A sum of squares for the transverse-field Ising model on an infinite zigzag ladder

Each site has a spin ½ with Pauli matrices X, Y, Z, and a string is a product of these. H is the sum of h over all shifts of the site numbers by multiples of 2. Enclose the ground-state energy per cell, e₀, for
  (a) h = 2Z₁Z₂ + Z₁Z₃ + 2Z₂Z₃ + 2Z₂Z₄ − 2X₁ − 2X₂
  (b) h = −Z₁Z₂ − Z₁Z₃ − Z₂Z₃ − Z₂Z₄ − 2X₁ − 2X₂

Bounds are rounded outwards (lower ones down, upper ones up). Unless stated otherwise, percentages come from the rounded numbers as printed.

(a) Giving each term its own lowest eigenvalue, e₀ ≥ −11. The aim is to write the energy as a constant plus squares A†A, whose means cannot be negative. H is unchanged by shifts. Average the ground state over them, and write ≃ between operators that then have equal means. In A†A, two strings with real coefficients leave a cross term only if they commute, and a relative factor i reverses that. Take
  A₁ = 3 + 2Z₂Z₃ + 4Z₂Z₄ + 2Z₃Z₄ − 4iZ₂Y₄
    A₁†A₁ = 49 + 28Z₂Z₃ + 32Z₂Z₄ + 28Z₃Z₄ − 32X₄ − 16Z₂Z₃X₄ ≃ 49 + 28Z₂Z₃ + 32Z₂Z₄ + 28Z₁Z₂ − 32X₂ − 16Z₂Z₃X₄
  A₂ = 7 + 3Z₃Z₄ − 10X₄ + 4iZ₂Y₄ + 3iZ₄Y₅ + 3iY₄Z₆ + Z₃Z₆
    A₂†A₂ = 193 + 42Z₃Z₄ − 140X₄ + 14Z₃Z₆ + 24Z₂Z₃X₄ − 2Z₃X₄Z₆ + 66Z₄Z₆ + 80Z₂Z₄ − 60Y₄Y₅ + 24Z₂Z₆ ≃ 193 + 42Z₁Z₂ − 140X₂ + 14Z₁Z₄ + 24Z₂Z₃X₄ − 2Z₁X₂Z₄ + 146Z₂Z₄ − 60Y₂Y₃ + 24Z₂Z₆
  A₃ = 8 + 3Z₁Z₃ + 5Z₂Z₃ + 2Z₃Z₄ − 6X₃ − 2iY₂Z₃ − Z₃Z₆
    A₃†A₃ = 143 + 48Z₁Z₃ + 80Z₂Z₃ + 32Z₃Z₄ − 96X₃ − 16Z₃Z₆ + 30Z₁Z₂ + 12Z₁Z₄ − 6Z₁Z₆ + 20Z₂Z₄ − 20X₂ − 10Z₂Z₆ − 4Z₄Z₆ + 24Y₂Y₃ ≃ 143 + 48Z₁Z₃ + 80Z₂Z₃ + 62Z₁Z₂ − 96X₁ − 4Z₁Z₄ − 6Z₁Z₆ + 16Z₂Z₄ − 20X₂ − 10Z₂Z₆ + 24Y₂Y₃
Let W = 3A₁†A₁ + 2A₂†A₂ + 5A₃†A₃, and compare it with the energy term by term:
operator | coefficient in W | in 240h
Z₁Z₂ | 3·28 + 2·42 + 5·62 = 478 | 480
Z₁Z₃ | 5·48 = 240 | 240
Z₂Z₃ | 3·28 + 5·80 = 484 | 480
Z₂Z₄ | 3·32 + 2·146 + 5·16 = 468 | 480
X₁ | 5·(−96) = −480 | −480
X₂ | 3·(−32) + 2·(−140) + 5·(−20) = −476 | −480
Z₂Z₃X₄ | 3·(−16) + 2·24 = 0 | 0
Z₁Z₄ | 2·14 + 5·(−4) = 8 | 0
Z₁X₂Z₄ | 2·(−2) = −4 | 0
Y₂Y₃ | 2·(−60) + 5·24 = 0 | 0
Z₂Z₆ | 2·24 + 5·(−10) = −2 | 0
Z₁Z₆ | 5·(−6) = −30 | 0
1 | 3·49 + 2·193 + 5·143 = 1248 | 0
So 240h ≃ W − 1248 + 2Z₁Z₂ − 4Z₂Z₃ + 12Z₂Z₄ − 4X₂ − 8Z₁Z₄ + 4Z₁X₂Z₄ + 2Z₂Z₆ + 30Z₁Z₆. As ⟨W⟩ ≥ 0 and no string's mean exceeds 1 in size, e₀ ≥ (−1248 − 2 − 4 − 12 − 4 − 8 − 4 − 2 − 30)/240 = −5.475.

For an upper bound, start from the state with X₁ = X₂ = 1, repeated every two sites. With c = cos θ and s = sin θ, U = exp(iθG/2) has U†PU = cP + i·sPG if P anticommutes with G. Apply U, with all its repeats, in turn for
  G = Z₁Y₂, c₁ = 15/17, s₁ = −8/17
  G = Z₂Y₃, c₂ = 24/25, s₂ = −7/25
Only products of the fixed strings have nonzero means in the starting state, so ⟨Z₁Z₂⟩ = s₁c₂ = −192/425, ⟨Z₁Z₃⟩ = c₁s₁c₂s₂ = 4032/36125, ⟨Z₂Z₃⟩ = c₁s₂ = −21/85, ⟨Z₂Z₄⟩ = 0, ⟨X₁⟩ = ⟨X₂⟩ = c₁c₂ = 72/85. This gives ⟨h⟩ = 2·(−192/425) + 4032/36125 + 2·(−21/85) − 2·(72/85) − 2·(72/85) ≤ −4.6742.

Hence −5.475 ≤ e₀ ≤ −4.6742, a gap of 17% of the trial energy's depth below the spectrum's mean (at 0). A ring of 12 sites gives −5.013 (uncertified). Of the unrounded lower bound's slack in that ring, in shares rounded to add up, the squares in turn hold 15%, 12%, 22%, and the leftover terms 51%.

(b) Term by term, e₀ ≥ −8. Average as before. Take
  A₁ = 9 − 2Z₁Z₃ − 2Z₂Z₃ − 3Z₃Z₅ − 6X₃ − 2iZ₃Y₄ + 2iY₄Z₆ − Z₃Z₆
    A₁†A₁ = 143 − 36Z₁Z₃ − 36Z₂Z₃ − 54Z₃Z₅ − 108X₃ − 26Z₃Z₆ + 8Z₁Z₂ + 12Z₁Z₅ + 4Z₁Z₆ + 12Z₂Z₅ + 4Z₂Z₆ + 6Z₅Z₆ + 24Y₃Y₄ ≃ 143 − 90Z₁Z₃ − 36Z₂Z₃ − 108X₁ − 26Z₁Z₄ + 14Z₁Z₂ + 12Z₁Z₅ + 4Z₁Z₆ + 12Z₂Z₅ + 4Z₂Z₆ + 24Y₁Y₂
  A₂ = 3 + Z₅Z₆ − 3X₅ − 2Z₁Z₅ − 2Z₂Z₅
    A₂² = 27 + 6Z₅Z₆ − 18X₅ − 12Z₁Z₅ − 12Z₂Z₅ − 4Z₁Z₆ − 4Z₂Z₆ + 8Z₁Z₂ ≃ 27 + 14Z₁Z₂ − 18X₁ − 12Z₁Z₅ − 12Z₂Z₅ − 4Z₁Z₆ − 4Z₂Z₆
  A₃ = 3Z₁ − 6Z₂ + Z₃ + 2Z₄ − iY₁ + 4iY₂
    A₃†A₃ = 67 − 36Z₁Z₂ + 6Z₁Z₃ + 12Z₁Z₄ − 6X₁ − 12Z₂Z₃ − 24Z₂Z₄ − 48X₂ + 4Z₃Z₄ − 8Y₁Y₂ ≃ 67 − 32Z₁Z₂ + 6Z₁Z₃ + 12Z₁Z₄ − 6X₁ − 12Z₂Z₃ − 24Z₂Z₄ − 48X₂ − 8Y₁Y₂
Let W = A₁†A₁ + A₂² + 3A₃†A₃:
operator | in W | in 72h
Z₁Z₂ | 14 + 14 + 3·(−32) = −68 | −72
Z₁Z₃ | −90 + 3·6 = −72 | −72
Z₂Z₃ | −36 + 3·(−12) = −72 | −72
Z₂Z₄ | 3·(−24) = −72 | −72
X₁ | −108 − 18 + 3·(−6) = −144 | −144
X₂ | 3·(−48) = −144 | −144
Z₁Z₄ | −26 + 3·12 = 10 | 0
Z₁Z₅ | 12 − 12 = 0 | 0
Z₁Z₆ | 4 − 4 = 0 | 0
Z₂Z₅ | 12 − 12 = 0 | 0
Z₂Z₆ | 4 − 4 = 0 | 0
Y₁Y₂ | 24 + 3·(−8) = 0 | 0
1 | 143 + 27 + 3·67 = 371 | 0
So 72h ≃ W − 371 − 4Z₁Z₂ − 10Z₁Z₄. Thus e₀ ≥ (−371 − 4 − 10)/72 = −385/72 ≥ −5.3473.

For an upper bound, take these blocks side by side (unnormalized, with Z = 1 on ↑), repeated every two sites:
  4|↑⟩ + |↓⟩ on site 1, with ⟨X₁⟩ = 8/17, ⟨Z₁⟩ = 15/17
  4|↑⟩ + |↓⟩ on site 2, with ⟨X₂⟩ = 8/17, ⟨Z₂⟩ = 15/17
A term's mean is the product of its parts' means in the blocks. This gives ⟨h⟩ = −(15/17)·(15/17) − (15/17)·(15/17) − (15/17)·(15/17) − (15/17)·(15/17) − 2·(8/17) − 2·(8/17) = −1444/289 ≤ −4.9965.

Hence −5.3473 ≤ e₀ ≤ −4.9965, a gap of 7.0% of the trial energy's depth below the spectrum's mean (at 0). A ring of 12 sites gives −5.033. The squares hold 30%, 23%, 28%, and the leftover terms 19%.